Which operators carry a lower bound: the π and unpaired electrons of Si₄²⁺ as a rhombus with sides of 2.30 Å and an angle of 62° at atoms 1 and 3

Si₄²⁺, as a rhombus with sides of 2.30 Å and an angle of 62° at atoms 1 and 3. We keep 4 electrons in 6 localized ROHF/6-31G* orbitals of the triplet, and freeze the other 50. Filled in the mean field: 1 = p(Si1) + p(Si2) + p(Si3) + p(Si4). Half filled: 2 = sp(Si2) + sp(Si4), 3 = sp(Si1) − sp(Si3). Empty: 4 = p(Si2) − p(Si4), 5 = p(Si1), 6 = p(Si3).

Let a_p and b_p remove an up and a down electron from orbital p, and E_pq = a_p†a_q + b_p†b_q. Then H = Σ h_pq E_pq + ½ Σ (pq|rs) (E_pq E_rs − δ_qr E_ps) is defined by these rounded integrals, with h_pq = h_qp and (pq|rs) = (qp|rs) = (rs|pq). Any others are set to zero. That can drop small repulsion integrals, apart from their mean field, which we add to h. With that and the rounding, this H is only a model of the active space. Energies are in millihartree.
h11 = −1439, h22 = −1413, h33 = −1351, h44 = −1265, h55 = −1163, h66 = −1163, h15 = 30, h16 = 30, h56 = 38
(11|11) = 271, (11|22) = 249, (11|33) = 220, (11|44) = 266, (11|55) = 227, (11|66) = 227, (22|22) = 301, (22|33) = 203, (22|44) = 272, (22|55) = 202, (22|66) = 202, (33|33) = 266, (33|44) = 202, (33|55) = 235, (33|66) = 235, (44|44) = 290, (44|55) = 208, (44|66) = 208, (55|55) = 335, (55|66) = 152, (66|66) = 335
(12|12) = 9, (13|13) = 5, (14|14) = 64, (15|15) = 36, (16|16) = 36, (23|23) = 6, (24|24) = 22, (25|25) = 4, (26|26) = 4, (34|34) = 2, (35|35) = 16, (36|36) = 16, (45|45) = 17, (46|46) = 17, (56|56) = 3
(11|15) = −16, (11|16) = −16, (11|56) = 6, (22|15) = −24, (22|16) = −24, (22|56) = 11, (33|15) = 9, (33|16) = 9, (33|56) = −2, (44|15) = −29, (44|16) = −29, (44|56) = 13, (55|15) = 53, (55|16) = −30, (55|23) = 9, (55|56) = −4, (66|15) = −30, (66|16) = 53, (66|23) = −9, (66|56) = −4
(12|25) = −5, (12|26) = −5, (13|35) = 3, (13|36) = 3, (14|45) = −31, (14|46) = −31, (15|16) = −6, (15|23) = 5, (15|56) = −6, (16|23) = −5, (16|56) = −6, (25|26) = 3, (45|46) = 15

E₀ is the lowest energy of this finite-basis H for 4 electrons with total spin 1. ⟨H⟩ is linear in the moments γ_pq = ⟨E_pq⟩ and Γ(pq|rs) = ⟨E_pq E_rs⟩ − δ_qr γ_ps, the spin-free one- and two-electron reduced density matrices (RDMs). As H is real, we can take the state to be real, with γ_pq = γ_qp and Γ(pq|rs) = Γ(rs|pq) = Γ(qp|sr). Minimizing ⟨H⟩ over all values of the moments that meet a chosen set of necessary conditions is a semidefinite program, and gives a lower bound (the variational 2-RDM method, or bootstrap).

Our operators are the excitations E_pq, the triplet excitations M_pq = √6 b_p†a_q, the singlet pairs S_pq = b_q a_p + b_p a_q, the triplet pairs T_pq = √6 a_q a_p, the hole pairs S† and T†, and c_p = √2 a_p and c†. The square roots only clear fractions. Averaging a state over all directions of its spin leaves γ and Γ unchanged, so we always do so, for trial states too. Then γ and Γ determine the averages of our operators' products. Normal ordering gives
⟨E_pq†E_rs⟩ = δ_pr γ_qs + Γ(qp|rs)
⟨M_pq†M_rs⟩ = 3δ_pr γ_qs − Γ(qp|rs) − 2Γ(qs|rp)
⟨S_pq†S_rs⟩ = Γ(pr|qs) + Γ(ps|qr)
⟨T_pq†T_rs⟩ = Γ(pr|qs) − Γ(ps|qr)
For holes, add 2δ_pq w_rs + 2δ_rs w_pq − δ_ps w_rq − δ_rq w_ps to each Γ(pq|rs), where w = δ − γ.

The N-representability conditions that we impose are:
- Sum rules, two for the number of electrons and one for the total spin: R = Σ γ_pp − 4, R_pq = Σ_r Γ(pq|rr) − 3γ_pq and V = Σ Γ(pq|qp) + 4 are zero.
- Box bounds: 0 ≤ γ_pp ≤ 2, 0 ≤ Γ(pp|qq) ≤ 4, and any other γ is within ±1 and Γ within ±2.
- ⟨A†A⟩ ≥ 0 for each single operator A above.
- The square O†O has ⟨O†O⟩ ≥ 0 for every real combination O of the operators in a chosen basis, so that their moment matrix ⟨A†B⟩ is positive semidefinite. It has a block for each type of operator, and the constant 1 counts as type E. Complete blocks give the P (S, T), Q (S†, T†) and G (E, M) conditions.

This H is small enough to diagonalize, so we do that first. To make a trial state, we take the main kets of the exact lowest state, and optimize and round their amplitudes. This trial state, which we don't normalize, gives an upper bound. In its kets, pq creates the singlet pair a_p†b_q† + a_q†b_p†, pp creates a_p†b_p†, and a lone p creates a_p†.
ψ = 50|11 2 3⟩ − 8|44 2 3⟩ − 3|55 2 3⟩ − 3|66 2 3⟩ + 2|56 2 3⟩
Its energy is U ≈ −4265.530, and its correlation energy, counted from its first ket, is 15.5. The orbitals hold 1.93, 1.00, 1.00, 0.05, 0.01 and 0.01 electrons. By the gap we mean U minus the lower bound, and by a gain or loss a rise or fall of the lower bound. We also use E₀ to judge our progress and decide when to stop.

We start with all 157 operators in the basis. The bound is then −4268.54, and the gap is 3.01. Adding the T1 and T2 conditions as well, ⟨O†O + OO†⟩ ≥ 0 for every cubic O, would leave 0.370. The question is which of our operators the bound needs, if we let the gap grow to a limit of about 10. Choices are made before rounding, and ties or very near ties are broken arbitrarily. Gains, losses and computed bounds follow from the rounded gaps, so a very small gain or loss shows as zero. Moments, matrix entries, weights and other diagnostics are each rounded from unrounded values, so they can disagree in the last digits, or show as zero when small. Numbers are computed in floating point unless they are called proved. Proved bounds are rounded outwards, and the windows between them come from the printed numbers, as do percentages. By the minimizer we mean the optimal moments, taken near their analytic centre if they aren't unique.

Leaving aside the smallest blocks:
block | operators | gap without it | gap with no other block
E | 37 | 27.70 | 46.6
M | 36 | 4.07 | 422
S | 21 | 19.24 | 734
S† | 21 | 3.38 | 1326
T | 15 | 3.34 | 2842
T† | 15 | 3.01 | 2825

The dual solution is a certificate: it writes ⟨H⟩ as the bound plus nonnegative terms, such as weighted squares. A term's slack is its value in ψ, so the slacks add up to the gap and show where the bound, or ψ, falls short. In a tight certificate, an operator's square can therefore have a large weight only if the operator nearly annihilates ψ. A certificate's split into squares isn't unique, so squares that we quote in different places can come from different splits.

These are some of the certificate's main squares:
weight | operator | slack
67 | E33 + 0.67 E55 + 0.67 E66 − 1.73 + … | 0.56
50 | E14 + 0.18 E41 − 0.04 E54 − 0.04 E64 + … | 0.04
39 | S55 + 0.54 S15 + 0.3 S66 + 0.16 S16 + … | 0.12
31 | E16 − E15 − 0.19 E55 + 0.19 E66 + … | 0.10
26 | S66 − 0.54 S15 + 0.44 S44 + 0.16 S11 + … | 0.08
18 | M16 + 0.83 M15 + 0.36 M56 + 0.36 M65 + … | 0.51
16 | M14 − 0.18 M41 + … | 0.03
14 | S44 + 0.23 S56 + 0.22 S22 + 0.17 S11 + … | 0.02
11 | S11† + 0.17 S44† + 0.11 S22† − 0.09 S56† + … | 0.09
To see why E33 and the constant go together, note that E33|11 2 3⟩ = |11 2 3⟩. So this ket of ψ is annihilated by E33 − 1. Its square averages to 0 in ψ, against 1.0 for E33 alone.
Note that E14|44 2 3⟩ = E41|11 2 3⟩. These kets have amplitudes −8 and 50 in ψ, so they cancel in E14 + 0.16 E41. Its square averages to 0 in ψ, against 0.049 for E14 alone.
Since S55 takes an electron from the nearly empty p(Si1), it nearly annihilates ψ, and its square averages to only 0.014 there.

We first remove the whole of blocks T†, c and c†, which leaves a gap of 3.01. We then try removing each operator in turn, and drop E13, E21, E22, E24, E25, E26, E31, E34, E35, E36, E42, E43, E45, E46, E53, E54, E64, M12, M13, M21, M23, M24, M31, M32, M34, M35, M36, M42, M43, M45, M46, M52, M53, M54, M62, M63, M64, S23, S24, S34, S12†, S13†, S14†, S15†, S16†, S23†, S24†, S25†, S26†, S34†, S35†, S36†, S45†, S46†, T13, T23, T24 and T34, which add little. That leaves a gap of 3.04. From here we remove one operator at a time. Removing an operator is like adding an infinite ε to its diagonal entry in the moment matrix. As ε grows, the bound falls at the rate Z, the operator's diagonal entry in the certificate's Gram matrix. But Z shrinks as other operators take over, at first over the range r = −Z/(dZ/dε). So Zr is a rough guide to the loss. It is usually too low, and far too low if the others can't take over fully. One extra solve gives Z and r for every operator, from the interior-point solver's Hessian on the central path at a barrier weight of gap/200. The first time, we try every removal by solving again. After that we try the four with the least Zr, five at random, and those that lost least when last tried. We take the one that loses least, and the tables show it with a random sample of the others that we tried.

Next we remove these, with the gap after each: M14 → 3.05; M41 → 3.05; E63 → 3.06; T12 → 3.08; M55 → 3.10; M66 → 3.10.

With 66 operators left, the gap is 3.10. We try 11 removals, and show 8.
operator | Z | r | Zr | loss
E41 | 2.3 | 0.29 | 0.67 | 0.12
E51 | 0.47 | 0.80 | 0.38 | 0.51
M25 | 1.1 | 0.017 | 0.019 | 0.03
M26 | 1.1 | 0.017 | 0.019 | 0.03
S13 | 0.088 | 0.68 | 0.060 | 0.04
S15 | 37 | 0.019 | 0.70 | 157.1
S33† | 0.31 | 0.062 | 0.019 | 0.46
T35 | 6.0 | 0.011 | 0.066 | 0.07
We remove M25, which moves an electron from p(Si1) to sp(Si2) + sp(Si4) and flips its spin.
The new minimizer has Γ(22|56) = −0.023 (−0.009 in ψ; coefficient 22 in ⟨H⟩, counting every term with this moment) and Γ(22|55) = 0.029 (0.010 in ψ). For A = M25 and B = M26,
⟨A†A⟩ = 3γ55 − 2Γ(22|55) − Γ(25|52) = 0
⟨A†B⟩ = 3γ56 − 2Γ(22|56) − Γ(25|62) = 0.008, ⟨B†B⟩ = 3γ66 − 2Γ(22|66) − Γ(26|62) = 0
So O = A − B has ⟨O†O⟩ = −0.016, against 0.058 in ψ.

Next we remove these, with the gap after each: M26 → 3.13; E52 → 3.17.

With 63 operators left, the gap is 3.17. We try 12 removals, and show 7.
operator | Z | r | Zr | loss
E62 | 0.042 | 0.68 | 0.029 | 0.03
E65 | 5.4 | 0.014 | 0.076 | 0.12
M44 | 14 | 0.015 | 0.21 | 0.21
S13 | 0.080 | 0.69 | 0.055 | 0.05
S46 | 15 | 0.0093 | 0.14 | 0.06
S22† | 0.38 | 0.10 | 0.038 | 0.83
S33† | 0.30 | 0.065 | 0.020 | 0.45
We remove E62, which moves an electron from sp(Si2) + sp(Si4) to p(Si3).
The new minimizer has Γ(12|21) = −0.9866 (−0.965 in ψ; coefficient 9 in ⟨H⟩), Γ(12|26) = 0.074 (0.00 in ψ; coefficient −10 in ⟨H⟩), γ22 = 0.9866 (1.000 in ψ) and Γ(26|62) = 0.00. For O = E12 − 0.1 E62,
⟨O†O⟩ = [γ22 + Γ(12|21)] + 0.01[γ22 + Γ(26|62)] − 0.2Γ(12|26) = 0.0000 + 0.0099 − 0.0148 = −0.0049, against 0.045 in ψ.

Next we remove these, with the gap after each: E12 → 3.20; S13 → 3.24.

With 60 operators left, the gap is 3.24. We try 10 removals, and show 6.
operator | Z | r | Zr | loss
M56 | 3.1 | 0.028 | 0.087 | 0.14
S46 | 15 | 0.0088 | 0.13 | 0.07
S56 | 5.4 | 0.0094 | 0.051 | 39.4
S22† | 0.36 | 0.11 | 0.040 | 0.82
S33† | 0.29 | 0.067 | 0.019 | 0.46
T35 | 4.9 | 0.011 | 0.054 | 0.05
We remove T35, which takes a triplet pair from sp(Si1) − sp(Si3) and p(Si1).
The new minimizer has Γ(25|53) = 0.009 (0.000 in ψ; coefficient 0 in ⟨H⟩), Γ(23|55) = −0.009 (0.000 in ψ; coefficient 18 in ⟨H⟩), Γ(33|55) = 0 (0.010 in ψ), Γ(22|55) = 0.027, Γ(25|52) = 0.007 and Γ(35|53) = 0. For O = T35 + 0.6 T25,
⟨O†O⟩ = [Γ(33|55) − Γ(35|53)] + 0.36[Γ(22|55) − Γ(25|52)] + 1.2[Γ(23|55) − Γ(25|53)] = 0.0000 + 0.0072 − 0.0216 = −0.0144, against 0.020 in ψ.

Next we remove these, with the gap after each: S35 → 3.31; T26 → 3.33; S36 → 3.33; T25 → 3.33; T36 → 3.33.

With 54 operators left, the gap is 3.33. We try 12 removals, and show 7.
operator | Z | r | Zr | loss
E41 | 2.2 | 0.28 | 0.62 | 0.15
M11 | 1.8 | 0.035 | 0.063 | 0.09
M56 | 3.6 | 0.037 | 0.13 | 0.25
S11 | 2.5 | 1.0 | 2.5 | 7.54
S45 | 13 | 0.0070 | 0.091 | 0.06
S33† | 0.31 | 0.065 | 0.020 | 0.48
T45 | 2.2 | 0.028 | 0.062 | 0.05
We remove T45, which takes a triplet pair from p(Si2) − p(Si4) and p(Si1).
The new minimizer has Γ(14|45) = 0.005 (0.000 in ψ; coefficient −62 in ⟨H⟩) and Γ(15|44) = −0.004 (0.000 in ψ; coefficient −58 in ⟨H⟩). For A = T14 and B = T45,
⟨A†A⟩ = Γ(11|44) − Γ(14|41) = 0.003
⟨A†B⟩ = Γ(14|45) − Γ(15|44) = 0.0092, ⟨B†B⟩ = Γ(44|55) − Γ(45|54) = 0.005
So O = A − 0.9B has ⟨O†O⟩ = −0.010, against 0 in ψ.

With 53 operators left, the gap is 3.38. We try 11 removals, and show 6.
operator | Z | r | Zr | loss
M16 | 21 | 0.089 | 1.9 | 11.86
M51 | 0.10 | 1.8 | 0.18 | 0.32
S45 | 10 | 0.0048 | 0.048 | 0.03
S11† | 10 | 0.065 | 0.65 | 1.34
S22† | 0.30 | 0.17 | 0.051 | 0.84
T46 | 3.1 | 0.046 | 0.14 | 0.10
We remove S45, which takes a singlet pair from p(Si2) − p(Si4) and p(Si1).
The new minimizer has Γ(14|45) = 0.005 (0.000 in ψ; coefficient −62 in ⟨H⟩). For A = S45 and B = S14,
⟨A†A⟩ = Γ(44|55) + Γ(45|54) = 0
⟨A†B⟩ = Γ(14|45) + Γ(15|44) = 0.0022, ⟨B†B⟩ = Γ(11|44) + Γ(14|41) = 0.0008
So O = A − 0.8B has ⟨O†O⟩ = −0.0030, against 0 in ψ.

Next we remove these, with the gap after each: S14 → 3.46; S46 → 3.46; T14 → 3.49; T46 → 3.49.

With 48 operators left, the gap is 3.49. We try 12 removals, and show 6.
operator | Z | r | Zr | loss
E16 | 31 | 0.034 | 1.1 | 26.9
E41 | 1.4 | 0.26 | 0.36 | 0.08
E65 | 6.1 | 0.028 | 0.17 | 0.25
S12 | 0.15 | 0.52 | 0.078 | 0.07
S22 | 2.5 | 0.025 | 0.063 | 51.1
S22† | 0.37 | 0.14 | 0.052 | 0.81
We remove S12.
The new minimizer has Γ(12|25) = 0.08 (0.00 in ψ; coefficient −10 in ⟨H⟩) and Γ(12|26) = 0.08 (0.00 in ψ; coefficient −10 in ⟨H⟩). For A = S25, B = S26 and C = S12,
⟨A†A⟩ = Γ(22|55) + Γ(25|52) = 0.026
⟨A†B⟩ = Γ(22|56) + Γ(25|62) = −0.026, ⟨B†B⟩ = Γ(22|66) + Γ(26|62) = 0.026
⟨A†C⟩ = Γ(12|25) + Γ(15|22) = 0.083, ⟨B†C⟩ = Γ(12|26) + Γ(16|22) = 0.083, ⟨C†C⟩ = Γ(11|22) + Γ(12|21) = 0.89
So O = A + B − 0.2C has ⟨O†O⟩ = −0.031, against 0.039 in ψ.

Next we remove these, with the gap after each: E14 → 3.64; E41 → 3.64; M56 → 3.83.

With 44 operators left, the gap is 3.83. We try 15 removals, and show 7.
operator | Z | r | Zr | loss
E56 | 3.1 | 0.037 | 0.11 | 0.14
S22 | 2.1 | 0.050 | 0.11 | 52.9
S25 | 2.6 | 0.067 | 0.17 | 0.65
S26 | 2.8 | 0.066 | 0.18 | 0.65
S22† | 0.21 | 0.23 | 0.048 | 0.89
S33† | 0.30 | 0.078 | 0.023 | 0.45
S56† | 0.17 | 1.2 | 0.20 | 0.27
We remove E56, which moves an electron from p(Si3) to p(Si1).
The new minimizer has Γ(23|56) = −0.026 (0.000 in ψ; coefficient 0 in ⟨H⟩) and Γ(23|55) = −0.015 (0.000 in ψ; coefficient 18 in ⟨H⟩). For A = E56, B = E55, C = E32 and D = E66,
⟨A†A⟩ = γ66 + Γ(56|65) = 0.027
⟨A†B⟩ = γ56 + Γ(55|56) = −0.022, ⟨B†B⟩ = γ55 + Γ(55|55) = 0.040
⟨A†C⟩ = Γ(23|56) = −0.026, ⟨B†C⟩ = Γ(23|55) = −0.015, ⟨C†C⟩ = γ22 + Γ(23|32) = 0.053
⟨A†D⟩ = Γ(56|66) = −0.005, ⟨B†D⟩ = Γ(55|66) = 0.023, ⟨C†D⟩ = Γ(23|66) = 0.019, ⟨D†D⟩ = γ66 + Γ(66|66) = 0.040
So O = A + 0.9B + 0.8C − 0.6D has ⟨O†O⟩ = −0.032, against 0.010 in ψ.

Next we remove these, with the gap after each: S56† → 4.32; T56 → 4.66; S33† → 5.03.

With 40 operators left, the gap is 5.03. We try 13 removals, and show 7.
operator | Z | r | Zr | loss
E23 | 1.5 | 0.34 | 0.51 | 6.45
M44 | 30 | 0.60 | 18 | 312
S22 | 2.2 | 0.054 | 0.12 | 65.2
S56 | 4.5 | 0.039 | 0.18 | 74.7
S44† | 0.49 | 1.9 | 0.93 | 1.69
S55† | 0.11 | 2.1 | 0.23 | 0.38
S66† | 0.10 | 2.2 | 0.22 | 0.35
We remove S66†, which puts a singlet pair into p(Si3).
The new minimizer has Γ(11|11) = 1.86 (1.93 in ψ). For A = S11†, B = S44†, C = S55† and D = S66†,
⟨A†A⟩ = 4 − 4γ11 + 2Γ(11|11) = 0.151
⟨A†B⟩ = 2Γ(14|14) = −0.690, ⟨B†B⟩ = 4 − 4γ44 + 2Γ(44|44) = 3.84
⟨A†C⟩ = 2Γ(15|15) = −0.328, ⟨B†C⟩ = 2Γ(45|45) = 0.06, ⟨C†C⟩ = 4 − 4γ55 + 2Γ(55|55) = 3.92
⟨A†D⟩ = 2Γ(16|16) = −0.354, ⟨B†D⟩ = 2Γ(46|46) = 0.07, ⟨C†D⟩ = 2Γ(56|56) = 0.03, ⟨D†D⟩ = 4 − 4γ66 + 2Γ(66|66) = 3.91
So O = A + 0.2B + 0.1C + 0.1D has ⟨O†O⟩ = −0.024, against 0.038 in ψ.

With 39 operators left, the gap is 5.38. We try 13 removals, and show 6.
operator | Z | r | Zr | loss
1 | 247 | 0.022 | 5.4 | 13.40
S22 | 2.2 | 0.054 | 0.12 | 72.7
S56 | 4.1 | 0.047 | 0.19 | 74.4
S66 | 32 | 0.17 | 5.4 | 83.4
S22† | 0.21 | 0.30 | 0.063 | 0.75
S55† | 0.095 | 2.1 | 0.20 | 0.35
We remove S55†, which puts a singlet pair into p(Si1).
The new minimizer has Γ(11|11) = 1.86 (1.93 in ψ). For A = S11†, B = S44† and C = S55†,
⟨A†A⟩ = 4 − 4γ11 + 2Γ(11|11) = 0.125
⟨A†B⟩ = 2Γ(14|14) = −0.689, ⟨B†B⟩ = 4 − 4γ44 + 2Γ(44|44) = 3.83
⟨A†C⟩ = 2Γ(15|15) = −0.36, ⟨B†C⟩ = 2Γ(45|45) = 0.07, ⟨C†C⟩ = 4 − 4γ55 + 2Γ(55|55) = 3.91
So O = A + 0.2B + 0.1C has ⟨O†O⟩ = −0.028, against 0.043 in ψ.

Next we remove these, with the gap after each: S22† → 6.48; E61 → 7.26.

With 36 operators left, the gap is 7.26. We try 10 removals, and show 8.
operator | Z | r | Zr | loss
E51 | 0.45 | 1.1 | 0.50 | 0.72
M51 | 0.27 | 4.5 | 1.2 | 2.18
M65 | 3.8 | 0.17 | 0.65 | 60.9
S11 | 4.8 | 7.2 | 35 | 67.7
S26 | 2.9 | 0.072 | 0.21 | 0.79
S44 | 63 | 1.4 | 88 | 460
S56 | 4.4 | 0.058 | 0.26 | 82.7
S11† | 6.2 | 0.14 | 0.87 | 0.74
We remove E51. That makes the constant matter more: its loss rises from 14.17 to 25.0.
The new minimizer has Γ(15|32) = −0.04 (0.00 in ψ; coefficient 10 in ⟨H⟩) and Γ(15|23) = −0.04 (0.00 in ψ; coefficient 10 in ⟨H⟩). For A = E15, B = E23, C = E32 and D = E51,
⟨A†A⟩ = γ55 + Γ(15|51) = 0.0350
⟨A†B⟩ = Γ(15|32) = −0.0402, ⟨B†B⟩ = γ33 + Γ(23|32) = 0.135
⟨A†C⟩ = Γ(15|23) = −0.036, ⟨B†C⟩ = Γ(23|23) = 0.038, ⟨C†C⟩ = γ22 + Γ(23|32) = 0.13
⟨A†D⟩ = Γ(15|15) = −0.191, ⟨B†D⟩ = Γ(15|23) = −0.036, ⟨C†D⟩ = Γ(15|32) = −0.04, ⟨D†D⟩ = γ11 + Γ(15|51) = 1.87
So O = A + 0.3B + 0.2C + 0.1D has ⟨O†O⟩ = −0.0049, against 0.0062 in ψ.

Next we remove these, with the gap after each: S11† → 8.66; S44† → 8.66.

With 33 operators left, the gap is 8.66. We try 10 removals, and show 7.
operator | Z | r | Zr | loss
E23 | 2.9 | 1.2 | 3.5 | 39.7
E65 | 4.0 | 0.10 | 0.40 | 31.8
M11 | 1.1 | 0.45 | 0.50 | 1.19
M44 | 27 | 0.62 | 17 | 311
M61 | 0.29 | 4.6 | 1.3 | 2.56
S25 | 3.2 | 0.070 | 0.22 | 0.72
S66 | 39 | 0.34 | 13 | 86.9
We remove S25, which takes a singlet pair from sp(Si2) + sp(Si4) and p(Si1).
The new minimizer has Γ(25|62) = −0.18 (0.00 in ψ; coefficient 6 in ⟨H⟩), Γ(22|55) = 0.04, Γ(22|56) = −0.03, Γ(22|66) = 0.04, Γ(25|52) = −0.03 and Γ(26|62) = −0.02. For O = S25 + S26,
⟨O†O⟩ = [Γ(22|55) + Γ(25|52)] + [Γ(22|66) + Γ(26|62)] + 2[Γ(22|56) + Γ(25|62)] = 0.01 + 0.02 − 0.42 = −0.39, against 0.001 in ψ.

Next we remove S26, which leaves a gap of 9.38.

Every removal that we try now would take the gap past our limit, so we stop. A check of all the removals shows that the cheapest, of M11, would raise it to 10.75. We end with these 31 operators, for which the bound is −4274.91 and the gap is 9.38:
Block E: 1, E11, E15, E16, E23, E32, E33, E44, E55, E65, E66
Block M: M11, M15, M16, M22, M33, M44, M51, M61, M65
Block S: S11, S15, S16, S22, S33, S44, S55, S56, S66
Block T: T15, T16

Losses don't add. Two operators that can stand in for each other lose more together than the sum, and two that need each other lose less. We try a random 40 of the 255 pairs that share an orbital or a block. These are the three that lose most relative to the sum, the two that lose least, and three more at random:
A | B | without A | without B | without both
E23 | E65 | 39.9 | 45.9 | 85.7
E65 | T15 | 45.9 | 5.91 | 78.2
E66 | T16 | 38.5 | 5.91 | 64.5
M15 | S15 | 45.9 | 167.1 | 221.8
M15 | S55 | 45.9 | 90.1 | 210.9
M16 | S66 | 48.0 | 87.1 | 200.0
M44 | M65 | 311 | 71.9 | 322
S33 | S55 | 101.8 | 90.1 | 159.6

For a proof in whole numbers, we take the conditions that we chose, and leave out operators or split blocks wherever that loses little. We then search for whole numbers near their sum-of-squares certificate for 20⟨H⟩, by lattice reduction and simulated annealing, having found nothing good enough for 2⟨H⟩, 4⟨H⟩ or 10⟨H⟩. Each Gram matrix Z below is given by its lower triangle. It is positive semidefinite, since in Gaussian elimination every pivot is positive, and so Σ Z_AB ⟨A†B⟩ ≥ 0.

1: 5302
E33: −2353 1357
E55: −1939 843 916
E16: −412 580 −98 846
E15: −450 580 334 314 782
E66: −1562 709 385 370 −42 671
E11: −1472 495 548 −86 −66 425 489
E44: −793 430 281 160 160 242 180 145
E65: 582 −230 −204 0 −23 −154 −176 −80 96
E23: 0 1 93 −100 100 −90 0 1 0 48
E32: 1 −1 87 −100 100 −90 0 −1 0 42 44
Pivots: 5302, 313, 206, 61, 104, 27, 0.19, 4.7, 12, 1.7, 0.50

M16: 672
M15: 196 658
M44: 317 321 609
M65: −90 −25 −150 184
M11: −64 −66 −169 37 51
M22: 51 52 57 −30 −13 10
M51: 23 −48 −11 0 2 −2 6
M61: −38 29 −7 8 2 −1 −5 5
M33: −30 −31 −6 0 −1 −3 1 0 3
Pivots: 672, 601, 373, 141, 1.7, 0.63, 0.10, 0.02, 0.02

S44: 1347
S16: −310 1023
S15: −310 178 982
S66: 85 560 −195 721
S55: 85 −60 578 15 593
S56: 150 −112 −122 −58 −33 132
S22: 110 −50 −50 20 20 30 116
S11: 320 5 −8 123 108 18 45 106
S33: 10 30 30 80 80 0 9 25 25
Pivots: 1347, 952, 899, 298, 55, 75, 100, 0.03, 2.0

T16: 488
T15: 347 396
Pivots: 488, 149

Single squares, with |O|² = O†O: 64|E26|² + 64|E25|² + 80|E13|² + 112|E12|² + 324|S46|² + 324|S45|² + 304|S36|² + 304|S35|² + 652|S24|² + 588|S14|²
Sum rules: −20046 R + 2154 R11 − 860 R15 − 860 R16 + 2800 R22 + 1254 R33 + 1880 R44 + 1240 R55 + 380 R56 + 1229 R66 + 8 V
Subtract the averages of all these from 20⟨H⟩. For example, these coefficients of 20⟨H⟩ split as follows:
γ56: 1520 = 1484 (E) + 1176 (M) − 1140 (sum rules)
Γ(12|21): 180 = 112 (single squares) + 52 (M) + 16 (sum rules)
Γ(13|31): 100 = 80 (single squares) + 4 (M) + 16 (sum rules)
Γ(14|14): 1280 = 1280 (S)
Γ(15|15): 720 = 288 (M) + 432 (S)
Γ(15|16): −240 = −312 (M) + 72 (S)
Γ(16|16): 720 = 228 (M) + 492 (S)
Γ(23|32): 120 = 92 (E) + 12 (M) + 16 (sum rules)
Γ(24|42): 440 = 652 (single squares) − 228 (M) + 16 (sum rules)
Γ(45|46): 600 = 600 (S)
The remainder is −85518 − 3γ11 + 150Γ(11|66) + 222Γ(22|44) + 11Γ(22|66) + 34Γ(33|44) + 216Γ(33|55) + 495Γ(33|66) + 154Γ(44|55) + 243Γ(44|66) + 37Γ(55|66), which by the box bounds is at least −85524.
So E₀ ≥ −85524/20. The computed bound was −4274.91, so this shorter proof gives up 1.29.

With the trial state, we have proved −4276.20 ≤ E₀ ≤ −4265.52, a window of 10.68, or 69% of ψ's correlation energy. Our earlier diagonalization gave E₀ ≈ −4265.88, so the lower bound is off by 10.32 and the upper by 0.36.